Gap of a frustration-free condensate with 4 modes

N bosons with annihilators a, b, c, d have the Hamiltonian H/N, where H = 2B₁†B₁ + 3B₂†B₂ + B₃†B₃ and
B₁ = ac − 2b²
B₂ = 2ad − bc
B₃ = 4bd − c²
Bound the least nonzero level Δ as N → ∞.

All bounds are rounded outwards (lower ones down, upper ones up).

H is a sum of positive terms hᵢⱼ, one for each pair of particles. On monomials in the creation operators it acts by differentiation, and is an integer matrix. It conserves n(b) + 2n(c) + 3n(d). Two particles: H = [[2,−8], [−4,16]] on ac,b²; H = [[12,−6], [−6,3]] on ad,bc; H = [[16,−8], [−4,2]] on bd,c²; and H = 0 on any other pair. So a pair term has norm 18.

Upper bounds. A condensate φ on which every B vanishes has zero energy. Move one boson to an eigenvector of the weighted sum of ∇B∇Bᵀ/|φ|². That state is an eigenstate of H/N up to an error of order 1/√N, so each nonzero eigenvalue x is at least Δ. A search for condensates with low x gave these examples. By amplitudes a:b:c:d,
1:0:0:0 has [[0,0,0,0], [0,0,0,0], [0,0,2,0], [0,0,0,12]], x²(x − 2)(x − 12) = 0, so Δ ≤ 2.
0:0:0:1 has [[12,0,0,0], [0,16,0,0], [0,0,0,0], [0,0,0,0]], x²(x − 12)(x − 16) = 0, so Δ ≤ 12.
27:9:6:1 has [[84,−468,270,324], [−468,2716,−1830,−828], [270,−1830,1845,−1890], [324,−828,−1890,10044]]/847, x²(717409x² − 12441583x + 44045040) = 0, so Δ ≤ 4.958.
1:1:2:1 has [[20,−28,−2,12], [−28,60,−18,4], [−2,−18,21,−22], [12,4,−22,28]]/7, x²(49x² − 903x + 3952) = 0, so Δ ≤ (129 − 7√17)/14 ≤ 7.153.
1:2:8:8 has [[896,−512,−80,96], [−512,1344,−480,208], [−80,−480,270,−140], [96,208,−140,76]]/133, x²(17689x² − 343938x + 1428760) = 0, so Δ ≤ 6.015.

Lower bounds. H² sums products of pair terms that coincide (≥ 0), share one particle (T) or are disjoint (R ≥ 0). If T + tR ≥ κH for n particles and some fixed t, averaging over the n-subsets of N particles gives T + tR(n − 3)/(N − 3) ≥ κH(N − 2)/(n − 2). For large N the left side is at most H², so Δ ≥ κ/(n − 2). For n = 3, κ is the least generalized eigenvalue away from the zero mode. On the classes of connected states on which H acts:
a²c,ab²: H = [[4,−8], [−8,16]], T = [[8,−16], [−16,32]], κ = 2
a²d,abc,b³: H = [[24,−6,0], [−12,5,−24], [0,−4,48]], T = [[288,−84,144], [−168,112,−840], [48,−140,1536]], κ² − 44κ + 378 = 0, κ = 22 − √106
abd,ac²,b²c: H = [[28,−8,−12], [−4,6,−8], [−6,−8,22]], T = [[420,−32,−356], [−16,24,−32], [−178,−32,242]], (κ − 4)(17κ − 299) = 0, κ = 4
acd,b²d,bc²: H = [[14,−8,−12], [−4,48,−8], [−6,−8,8]], T = [[84,−256,−20], [−128,1536,−256], [−10,−256,74]], (10κ − 47)(κ − 32) = 0, κ = 47/10
ad²,bcd,c³: H = [[24,−6,0], [−12,19,−24], [0,−4,6]], T = [[288,−168,144], [−336,196,−168], [48,−28,24]], κ(κ − 16) = 0, κ = 0
bd²,c²d: H = [[32,−8], [−8,2]], T = [[512,−128], [−128,32]], κ = 16
That proves nothing.
For n = 4, t = 1, κ is the least generalized eigenvalue away from the zero mode. On the worst classes of connected states on which H acts:
a³c,a²b²: H = [[6,−8], [−12,16]], T + R = [[24,−32], [−48,64]], κ = 4
a³d,a²bc,ab³: H = [[36,−6,0], [−18,7,−24], [0,−8,48]], T + R = [[864,−168,144], [−504,232,−888], [144,−296,1632]], κ² − 58κ + 804 = 0, κ = 29 − √37
a²bd,a²c²,ab²c,b⁴: H = [[40,−8,−12,0], [−4,10,−8,0], [−12,−16,24,−48], [0,0,−4,96]], T + R = [[1128,−64,−524,576], [−32,80,−80,384], [−524,−160,626,−4896], [48,64,−408,7680]], 23κ³ − 2713κ² + 74340κ − 419936 = 0, κ = 7.642
a²cd,ab²d,abc²,b³c: H = [[28,−8,−12,0], [−8,60,−8,−18], [−12,−8,12,−24], [0,−6,−8,57]], T + R = [[560,−464,−236,432], [−464,2792,−192,−1644], [−236,−192,346,−1080], [144,−548,−360,2550]], 232κ³ − 24733κ² + 805036κ − 7759028 = 0, κ = 17.51
a²d²,abcd,ac³,b³d,b²c²: H = [[48,−6,0,0,0], [−24,33,−24,−24,−24], [0,−4,12,0,−8], [0,−4,0,96,−8], [0,−6,−12,−12,30]], T + R = [[1728,−396,144,144,144], [−1584,1020,−360,−2376,−768], [96,−60,120,192,−96], [96,−396,192,7680,−768], [144,−192,−144,−1152,732]], 7κ⁴ − 1062κ³ + 50106κ² − 857448κ + 4304232 = 0, κ = 8.594
abd²,ac²d,b²cd,bc³: H = [[56,−8,−12,0], [−8,18,−8,−18], [−12,−8,54,−24], [0,−6,−8,15]], T + R = [[2408,−352,−1076,432], [−352,272,−192,−132], [−1076,−192,2362,−1080], [144,−44,−360,282]], 169κ³ − 15689κ² + 411790κ − 2754952 = 0, κ = 10.25
acd²,b²d²,bc²d,c⁴: H = [[26,−8,−12,0], [−4,80,−8,0], [−12,−16,24,−48], [0,0,−4,12]], T + R = [[456,−512,−356,576], [−256,5120,−640,384], [−356,−1280,626,−864], [48,64,−72,120]], 16κ³ − 1453κ² + 28098κ − 60416 = 0, κ = 2.453
ad³,bcd²,c³d: H = [[36,−6,0], [−18,35,−24], [0,−8,6]], T + R = [[864,−336,144], [−1008,904,−552], [144,−184,120]], (κ − 12)(κ − 32) = 0, κ = 12
So Δ ≥ 1.22.

Lower bounds on Δ as n grows. Knabe's version uses only the n-particle gap ε and the pair term's norm, and the other columns are κ/(n − 2):
n | largest matrix | gap ε of H ≥ | Knabe (ε − 18)/(n − 2) | t = 0 | t = 1 | t = 100 | seconds
3 | 3 | 17.13 | none | none | none | none | 0.03
4 | 5 | 19.43 | 0.715 | 0.936 | 1.22 | 1.9981 | 0.07
5 | 6 | 23.27 | 1.75 | 1.49 | 2 | 2 | 0.1
7 | 10 | 28 | 2 | 2 | 2 | 2 | 0.1
10 | 18 | 34 | 2 | 2 | 2 | 2 | 0.3
15 | 36 | 44 | 2 | 2 | 2 | 2 | 0.7
25 | 91 | 64 | 2 | 2 | 2 | 2 | 7

So Δ = 2 exactly. A worst state (uncertified) at n = 25, t = 100 has mean composition 95:2:3:≈0%, against 100:0:0:0% for the best condensate above.